Testing whether energies add for a sextic single well

A particle on the line has H = −d²/dx² + V with V = x⁶/4 − 9x (ħ²/2m = 1). E₀ is its lowest energy. Let e₁ and e₂ be the corresponding energies with V replaced by V₁ = x⁶/8 − 9x and by V₂ = x⁶/8. Prove or refute the claim E₀ ≥ e₁ + e₂.

Bounds are rounded outwards (lower ones down, upper ones up). Percentages and bounds on e₁ + e₂ come from the rounded numbers as printed.

Adding the two Hamiltonians counts the kinetic energy twice, so the claim is not automatic. For real W(x), integrating ‖ψ′ + Wψ‖² by parts gives H = A†A + U, with A = d/dx + W and U = V + W′ − W². As A†A ≥ 0, H ≥ inf U, and a number lies under U if the difference can be written with no negative term.

For V₁. Take ψ = φ = e^(−5(x − 3/2)²/3), so that ψ′/φ = 5 − 10x/3. Averaging over the normalized φ², x is Gaussian with mean 3/2 and variance 3/20, so ⟨x⟩ = 3/2, ⟨x²⟩ = 12/5 and ⟨x⁶⟩ = 2511/100. Then
  kinetic = ⟨100x²/9 − 100x/3 + 25⟩ = 80/3 − 50 + 25 = 5/3
  potential = ⟨x⁶/8 − 9x⟩ = 2511/800 − 27/2 = −8289/800
and e₁ ≤ 5/3 − 8289/800 = −20867/2400 < −8.69.

For V₂. Take ψ = φ = e^(−x²/2), so that ψ′/φ = −x. Averaging over the normalized φ², x is Gaussian with mean 0 and variance 1/2, so ⟨x²⟩ = 1/2 and ⟨x⁶⟩ = 15/8. Then
  kinetic = ⟨x²⟩ = 1/2
  potential = ⟨x⁶/8⟩ = 15/64
and e₂ ≤ 1/2 + 15/64 = 47/64 < 0.74.

For V. With W = bx² + a, U = x⁶/4 − b²x⁴ − 2abx² + (2b − 9)x − a², and inf U is largest near a = −2.30 and b = 1.32. For W = 4x²/3 − 7/3,
  W′ = 8x/3 and W² = 16x⁴/9 − 56x²/9 + 49/9
  U = x⁶/4 − 16x⁴/9 + 56x²/9 − 19x/3 − 49/9
  U + 5284/729 = (x − 2/3)²[(1/4)(x² + 2x/3 − 18/5)² + (11/45)(x − 59/33)² + 41/1100] + 13x²/324 ≥ 0
so E₀ ≥ −5284/729 > −7.25.

So e₁ + e₂ ≤ −7.95 < −7.25 ≤ E₀, and the claim is true here. Numerically (uncertified) e₁ ≈ −8.787, e₂ ≈ 0.681 and E₀ ≈ −6.972, so the sum is off by 30% of the zero-point energy (3.76).